BC₃²²⁺ as a square, lowest π state: a two-sided bound from Temple's inequality, with the next level bounded by Sturmians

An electron moves around these fixed nuclei, with positions (x, y, z) in bohr:
  1: charge 5 at (0.335, 0.335, 0)
  2: charge 6 at (−0.265, 0.335, 0)
  3: charge 6 at (−0.265, −0.265, 0)
  4: charge 6 at (0.335, −0.265, 0)
E is the lowest level that is odd in z. In atomic units, without the constant repulsion between the nuclei, H = −∇²/2 + V, where V is the sum over the nuclei of −(charge)/(distance from the nucleus). The lowest such state is χ = z times a positive function, as it has no nodes beyond those that its symmetry forces. Since ∇²χ = 0, ∇²(χf) = χΔf, where Δf = ∇²f + 2∇χ·∇f/χ.
A variational calculation with many Gaussians gives E ≈ −29.090 (computed). It guides the search, but the proof does not rely on it. The task is to bound E from both sides, without a basis set. Proved bounds are rounded outwards at each step, and the window comes from the printed bounds.

Let E₁ be the next level among states that are odd in z, as the lowest one is. On these states (H − E)(H − E₁) ≥ 0, as no level lies between. For a trial state with mean ⟨H⟩ < E₁ and variance σ² = ⟨H²⟩ − ⟨H⟩², that gives
  ⟨H⟩ − σ²/(E₁ − ⟨H⟩) ≤ E ≤ ⟨H⟩ (Temple's inequality).
E₁ may be replaced by a proved lower bound that is still above ⟨H⟩, but not by a variational estimate, which is too high. So first bound E₁ from below.

Let T = (k² − ∇²)/2. By the Birman–Schwinger principle, H has as many levels below −k²/2 as −kT⁻¹V has eigenvalues above k. For one nucleus of charge Z, that operator's eigenvalues are Z/n, and its eigenfunctions are the Sturmians of shell n, which are hydrogen-like orbitals that all have the exponent k. Keep the shells n ≤ N on each nucleus, and raise its other eigenvalues to Z/(N + 1). In the inner product ⟨f|T|g⟩, that gives
  −kT⁻¹V ≤ C + F,
where the number C is the sum of Z/(N + 1) over the nuclei, and F is the sum of Z(1/n − 1/(N + 1)) times the projection on each shell that is kept. F has finite rank, so its eigenvalues are those of a small matrix of the Sturmians' overlaps. These are polynomials times exponentials, such as (1 + kR) exp(−kR) for two 1s Sturmians a distance R apart. If C plus F's second largest eigenvalue on these states is at most k, then E₁ ≥ −k²/2. Each step tries one more shell on each group of nuclei, up to N = 3, and keeps the best if it gains enough. Here are the smallest such k, rounded up, as shells are added, where N is listed for the groups of nuclei {1}, {2, 4} and {3}:
  N | size of the matrix | C | k | F's two largest eigenvalues | −k²/2, rounded down
  2, 2, 2 | 4 | 7.667 | 8.65 | 1.155, 0.983 | −37.5
  3, 2, 2 | 7 | 7.250 | 8.36 | 1.362, 1.101 | −35.0
  2, 3, 2 | 10 | 6.667 | 8.14 | 1.668, 1.471 | −33.2 (kept)
  2, 2, 3 | 7 | 7.167 | 8.28 | 1.567, 1.111 | −34.3
  3, 3, 2 | 13 | 6.250 | 7.76 | 1.902, 1.507 | −30.2
  2, 3, 3 | 13 | 6.167 | 7.69 | 2.015, 1.520 | −29.6 (kept)
  3, 3, 3 | 16 | 5.750 | 7.33 | 2.271, 1.573 | −26.9 (kept)
At k = 7.33, the condition was verified in interval arithmetic, which proves E₁ ≥ −26.9.

Terms that are alike share a coefficient, and are written as sums:
  Σ is over all the nuclei
  Σ_B is over nuclei 2 and 4
  Σ_C is over nucleus 3
  Σ_K is over the pairs (1, 2) and (1, 4), 0.60 apart
  Σ_L is over the pairs (2, 3) and (4, 3), 0.60 apart
  Σ_M is over the pair (1, 3), 0.85 apart
  Σ_N is over the pair (2, 4), 0.85 apart
  Σ_T is over the triples (1, 2, 3) and (1, 4, 3)
Inside a sum, a, b and d are the electron's distances from the first, second and third nucleus. So |∇a| = 1 and Δa = 4/a, and c = ∇a·∇b is the cosine of the angle between the directions to the two nuclei. Also r² = x² + y² + z².

Now take ψ = χP, with P a combination of Slater-like functions, so that Hψ = χ(VP − ΔP/2). The variance is the mean square of Hψ/ψ − ⟨H⟩, the deviation of the local energy. The tables of regions show where that is large, but do not steer the search. Each round scans a fixed list of functions, with exponents and constants sized from the variational calculation, skipping any that are nearly combinations of those in use. Of the candidates that do not raise ⟨H⟩ too far, it keeps the one that gives the least σ². The others shown are sampled afterwards, favouring a low σ² or ⟨H⟩ but leaving out near-ties with the one kept. These rounds are only computed, and the last state is then treated rigorously.

Using the computed E, draw an exponent at random near 0.9√(−2E), and round it. Start with equal orbitals on all the nuclei, P = Σ(exp(−6.9a)).
Then ⟨H⟩ ≈ −25.80 and σ² ≈ 160. As ⟨H⟩ is above −26.9, this gives no lower bound yet.

Round 1. The variance comes from these regions:
  region | probability | share of σ² | mean deviation there
  within 0.2 of nucleus 1 | 3% | 23% | 30
  within 0.2 of nucleus 2 or 4 | 5% | 33% | 25
  within 0.2 of nucleus 3 | 3% | 16% | 24
  elsewhere | 89% | 28% | −3
Some of the candidates have these Laplacians:
  f = Σ_M(exp(−5a − 5b)), Δf = Σ_M((−20/a − 20/b + 50 + 50c) exp(−5a − 5b)).
  f = Σ_M(exp(−3.45a − 6.9b)), Δf = Σ_M((−13.8/a − 27.6/b + 11.9025(5 + 4c)) exp(−3.45a − 6.9b)).
  f = Σ_K(exp(−1.38a − 5.52b)), Δf = Σ_K((−5.52/a − 22.08/b + 1.9044(17 + 8c)) exp(−1.38a − 5.52b)).
  f = Σ_M(ab exp(−5a − 5b)), Δf = Σ_M((4a/b + 4b/a − 10a(3 + c) − 10b(3 + c) + 2c + 50ab(1 + c)) exp(−5a − 5b)).
With the coefficients that minimize σ² for each of the 90 candidates, the results include:
  function | its coefficient | ⟨H⟩ | σ²
  Σ_M(exp(−5a − 5b)) | 74 | −27.139 | 82.0
  Σ_M(exp(−3.45a − 6.9b)) | 12 | −26.294 | 151
  Σ_K(exp(−1.38a − 5.52b)) | 20 | −26.094 | 83.4
  Σ_T(exp(−2.3a − 2.3b − 2.3d)) | 40 | −28.995 | 1.87
  Σ_M(ab exp(−5a − 5b)) | 420 | −28.922 | 6.18
Keep Σ_T(exp(−2.3a − 2.3b − 2.3d)). Rounded, P = Σ(exp(−6.9a)) + 40 Σ_T(exp(−2.3a − 2.3b − 2.3d)).
Then ⟨H⟩ ≈ −28.99 and σ² ≈ 1.9. Temple's correction is about 1.9/2.1 ≈ 0.90.

Round 2. The variance comes from these regions:
  region | probability | share of σ² | mean deviation there
  within 0.2 of nucleus 1 | 1% | 19% | 5
  within 0.2 of nucleus 2 or 4 | 2% | 1% | within ±0.05
  within 0.2 of nucleus 3 | 1% | 1% | within ±0.05
  elsewhere | 96% | 79% | −0.1
Some of the candidates have these Laplacians:
  f = Σ_L(exp(−3.45a − 6.9b)), Δf = Σ_L((−13.8/a − 27.6/b + 11.9025(5 + 4c)) exp(−3.45a − 6.9b)).
  f = Σ_M(exp(−6.9a − 3.45b)), Δf = Σ_M((−27.6/a − 13.8/b + 11.9025(5 + 4c)) exp(−6.9a − 3.45b)).
  f = Σ_C(a³ exp(−6.9a)), Δf = Σ_C((18a − 69a² + 47.61a³) exp(−6.9a)).
  f = Σ_L((a + b) exp(−3.45a − 3.45b)), Δf = Σ_L((4/a − 13.8(a + b)/a + 4/b − 13.8(a + b)/b − 13.8(1 + c) + 23.805(1 + c)(a + b)) exp(−3.45a − 3.45b)).
With the coefficients that minimize σ² for each of the 89 candidates, the results include:
  function | its coefficient | ⟨H⟩ | σ²
  Σ_L(exp(−3.45a − 6.9b)) | no gain (meaning under about 1%)
  Σ_M(exp(−6.9a − 3.45b)) | −19 | −29.041 | 0.932
  Σ_C(a³ exp(−6.9a)) | 6.9 | −29.013 | 1.74
  Σ_L((a + b) exp(−3.45a − 3.45b)) | 7.5 | −29.070 | 0.586
Keep Σ_L((a + b) exp(−3.45a − 3.45b)). Rounded, P = Σ(exp(−6.9a)) + 33 Σ_T(exp(−2.3a − 2.3b − 2.3d)) + 7 Σ_L((a + b) exp(−3.45a − 3.45b)).
Then ⟨H⟩ ≈ −29.07 and σ² ≈ 0.59. Temple's correction is about 0.59/2.2 ≈ 0.27.

Round 3. The variance comes from these regions:
  region | probability | share of σ² | mean deviation there
  within 0.2 of nucleus 1 | 1% | 30% | 4
  within 0.2 of nucleus 2 or 4 | 2% | 3% | −0.9
  within 0.2 of nucleus 3 | 1% | 1% | −0.7
  in between | 96% | 64% | within ±0.05
  over 1 from every nucleus | under 0.5% | 2% | 1.5
Some of the candidates have these Laplacians:
  f = Σ_M(exp(−6.9a)/(0.5 + b)), Δf = Σ_M((−27.6/(a(0.5 + b)) + 47.61/(0.5 + b) − 4/(b(0.5 + b)²) + 13.8c/(0.5 + b)² + 2/(0.5 + b)³) exp(−6.9a)).
  f = Σ_L((b² − a²) exp(−10b)), Δf = Σ_L((40a²/b − 80b − 100a² + 40ac + 100b²) exp(−10b)).
  f = Σ_L((a + b)² exp(−3.45a − 3.45b)), Δf = Σ_L((8(a + b)/a − 13.8(a + b)²/a + 8(a + b)/b − 13.8(a + b)²/b + 4(1 + c) − 27.6(1 + c)(a + b) + 23.805(1 + c)(a + b)²) exp(−3.45a − 3.45b)).
With the coefficients that minimize σ² for each of the 88 candidates, the results include:
  function | its coefficient | ⟨H⟩ | σ²
  Σ_M(exp(−6.9a)/(0.5 + b)) | −0.90 | −29.0716 | 0.389
  Σ_L((b² − a²) exp(−10b)) | −0.24 | −29.0698 | 0.578
  Σ_L((a + b)² exp(−3.45a − 3.45b)) | −2.4 | −29.0684 | 0.491
  Σ_M(exp(−6.9a − 3.45b)) | −15 | −29.0805 | 0.230
Keep Σ_M(exp(−6.9a − 3.45b)). Rounded, P = Σ(exp(−6.9a)) + 30 Σ_T(exp(−2.3a − 2.3b − 2.3d)) + 5 Σ_L((a + b) exp(−3.45a − 3.45b)) − 15 Σ_M(exp(−6.9a − 3.45b)).
Then ⟨H⟩ ≈ −29.08 and σ² ≈ 0.23. Temple's correction is about 0.23/2.2 ≈ 0.10.

Round 4. The variance comes from these regions:
  region | probability | share of σ² | mean deviation there
  within 0.2 of nucleus 1 | 1% | 5% | −0.8
  within 0.2 of nucleus 2 or 4 | 2% | 6% | 0.2
  within 0.2 of nucleus 3 | 1% | 4% | −0.1
  in between | 96% | 82% | within ±0.005
  over 1 from every nucleus | under 0.5% | 3% | 1.3
Some of the candidates have these Laplacians:
  f = Σ_N(exp(−5a − 5b)), Δf = Σ_N((−20/a − 20/b + 50 + 50c) exp(−5a − 5b)).
  f = Σ_N(exp(−6.9a − 3.45b) + exp(−3.45a − 6.9b)), Δf = Σ_N((−27.6/a − 13.8/b + 11.9025(5 + 4c)) exp(−6.9a − 3.45b) + (−13.8/a − 27.6/b + 11.9025(5 + 4c)) exp(−3.45a − 6.9b)).
  f = Σ_K(exp(−5a − 5b)), Δf = Σ_K((−20/a − 20/b + 50 + 50c) exp(−5a − 5b)).
  f = Σ_M(a exp(−6.9b)), Δf = Σ_M((4/a − 27.6a/b + 47.61a − 13.8c) exp(−6.9b)).
With the coefficients that minimize σ² for each of the 87 candidates, the results include:
  function | its coefficient | ⟨H⟩ | σ²
  Σ_N(exp(−5a − 5b)) | −15 | −29.0851 | 0.157
  Σ_N(exp(−6.9a − 3.45b) + exp(−3.45a − 6.9b)) | −3.8 | −29.0841 | 0.186
  Σ_K(exp(−5a − 5b)) | −0.66 | −29.0807 | 0.227
  Σ_M(a exp(−6.9b)) | no gain
Keep Σ_N(exp(−5a − 5b)). Rounded, P = Σ(exp(−6.9a)) + 30 Σ_T(exp(−2.3a − 2.3b − 2.3d)) + 3.7 Σ_L((a + b) exp(−3.45a − 3.45b)) − 16 Σ_M(exp(−6.9a − 3.45b)) − 15 Σ_N(exp(−5a − 5b)).
Then ⟨H⟩ ≈ −29.085 and σ² ≈ 0.16. Temple's correction is about 0.16/2.2 ≈ 0.073.

Round 5. The variance comes from these regions:
  region | probability | share of σ² | mean deviation there
  within 0.2 of nucleus 1 | 1% | 6% | −0.4
  within 0.2 of nucleus 2 or 4 | 2% | 11% | −0.3
  within 0.2 of nucleus 3 | 1% | 15% | 0.6
  in between | 96% | 64% | within ±0.005
  over 1 from every nucleus | under 0.5% | 4% | 1.1
Some of the candidates have these Laplacians:
  f = Σ_C(a² exp(−10a)), Δf = Σ_C((10 − 80a + 100a²) exp(−10a)).
  f = Σ_L(ab exp(−5a − 5b)), Δf = Σ_L((4a/b + 4b/a − 10a(3 + c) − 10b(3 + c) + 2c + 50ab(1 + c)) exp(−5a − 5b)).
With the coefficients that minimize σ² for each of the 86 candidates, the results include:
  function | its coefficient | ⟨H⟩ | σ²
  Σ_N(exp(−6.9b)/(1 + a) + exp(−6.9a)/(1 + b)) | 0.15 | −29.0849 | 0.155
  Σ_C(a² exp(−10a)) | 12 | −29.0874 | 0.112
  Σ_M(a exp(−6.9b)) | no gain
  Σ_L(ab exp(−5a − 5b)) | 20 | −29.0866 | 0.123
Keep Σ_C(a² exp(−10a)). Rounded, P = Σ(exp(−6.9a)) + 30 Σ_T(exp(−2.3a − 2.3b − 2.3d)) + 2.7 Σ_L((a + b) exp(−3.45a − 3.45b)) − 17 Σ_M(exp(−6.9a − 3.45b)) − 17 Σ_N(exp(−5a − 5b)) + 10 Σ_C(a² exp(−10a)).
Then ⟨H⟩ ≈ −29.087 and σ² ≈ 0.11. Temple's correction is about 0.11/2.2 ≈ 0.050.

Round 6. The variance comes from these regions:
  region | probability | share of σ² | mean deviation there
  within 0.2 of nucleus 1 | 1% | 12% | −0.5
  within 0.2 of nucleus 2 or 4 | 2% | 17% | −0.3
  within 0.2 of nucleus 3 | 1% | 8% | 0.1
  in between | 96% | 60% | within ±0.005
  over 1 from every nucleus | under 0.5% | 3% | 0.9
Some of the candidates have these Laplacians:
  f = Σ_C(exp(−20a)), Δf = Σ_C((400 − 80/a) exp(−20a)).
  f = Σ_B(exp(−6.9a)), Δf = Σ_B((47.61 − 27.6/a) exp(−6.9a)).
  f = Σ_K(exp(−6.9b)/(1 + a)), Δf = Σ_K((−27.6/(b(1 + a)) + 47.61/(1 + a) − 4/(a(1 + a)²) + 13.8c/(1 + a)² + 2/(1 + a)³) exp(−6.9b)).
  f = Σ_M(exp(−5.52a − 1.38b)), Δf = Σ_M((−22.08/a − 5.52/b + 1.9044(17 + 8c)) exp(−5.52a − 1.38b)).
With the coefficients that minimize σ² for each of the 85 candidates, the results include:
  function | its coefficient | ⟨H⟩ | σ²
  Σ_M(exp(−5a − 5b)) | −10 | −29.0873 | 0.0913
  Σ_C(exp(−20a)) | −0.083 | −29.0874 | 0.110
  Σ_L(ab exp(−5a − 5b)) | 11 | −29.0877 | 0.106
  Σ_B(exp(−6.9a)) | no gain
  Σ_K(exp(−6.9b)/(1 + a)) | no gain
  Σ_M(exp(−5.52a − 1.38b)) | 0.34 | −29.0874 | 0.111
  Σ_L((a + b)² exp(−3.45a − 3.45b)) | −0.68 | −29.0874 | 0.0995
Keep Σ_M(exp(−5a − 5b)). Rounded, P = Σ(exp(−6.9a)) + 32 Σ_T(exp(−2.3a − 2.3b − 2.3d)) + 2.4 Σ_L((a + b) exp(−3.45a − 3.45b)) − 14 Σ_M(exp(−6.9a − 3.45b)) − 17 Σ_N(exp(−5a − 5b)) + 10 Σ_C(a² exp(−10a)) − 10 Σ_M(exp(−5a − 5b)).
Then ⟨H⟩ ≈ −29.087 and σ² ≈ 0.092. Temple's correction is about 0.092/2.2 ≈ 0.042.

Round 7. The variance comes from these regions:
  region | probability | share of σ² | mean deviation there
  within 0.2 of nucleus 1 | 1% | 11% | within ±0.05
  within 0.2 of nucleus 2 or 4 | 2% | 16% | −0.2
  within 0.2 of nucleus 3 | 1% | 9% | −0.6
  in between | 96% | 61% | 0.01
  over 1 from every nucleus | under 0.5% | 3% | 0.8
Some of the candidates have these Laplacians:
  f = Σ_L(ab exp(−3.45a − 3.45b)), Δf = Σ_L((4a/b + 4b/a − 6.9a(3 + c) − 6.9b(3 + c) + 2c + 23.805ab(1 + c)) exp(−3.45a − 3.45b)).
With the coefficients that minimize σ² for each of the 84 candidates, the results include:
  function | its coefficient | ⟨H⟩ | σ²
  Σ_L(ab exp(−3.45a − 3.45b)) | −5.2 | −29.0884 | 0.0587
  Σ_T((a + b + d) exp(−2.3a − 2.3b − 2.3d)) | −0.46 | −29.0875 | 0.0901
  Σ_C(a³ exp(−6.9a)) | −3.3 | −29.0880 | 0.0712
  Σ_K(exp(−6.9b)/(1 + a)) | −0.18 | −29.0876 | 0.0873
Keep Σ_L(ab exp(−3.45a − 3.45b)). Rounded, P = Σ(exp(−6.9a)) + 37 Σ_T(exp(−2.3a − 2.3b − 2.3d)) + 5 Σ_L((a + b) exp(−3.45a − 3.45b)) − 12 Σ_M(exp(−6.9a − 3.45b)) − 20 Σ_N(exp(−5a − 5b)) + 8 Σ_C(a² exp(−10a)) − 20 Σ_M(exp(−5a − 5b)) − 5 Σ_L(ab exp(−3.45a − 3.45b)).
Then ⟨H⟩ ≈ −29.088 and σ² ≈ 0.060. Temple's correction is about 0.060/2.2 ≈ 0.027.
One more round still finds a gain, but only seven rounds were planned, so stop here.

For the last state kept, integration with interval arithmetic on boxes, with separate bounds at the nuclei and far away, gives −29.0908 ≤ ⟨H⟩ ≤ −29.0861 and σ² ≤ 0.0614. Temple's correction is at most 0.0614/2.18 ≤ 0.0282, which proves −29.1190 ≤ E ≤ −29.0861, a window of 0.033.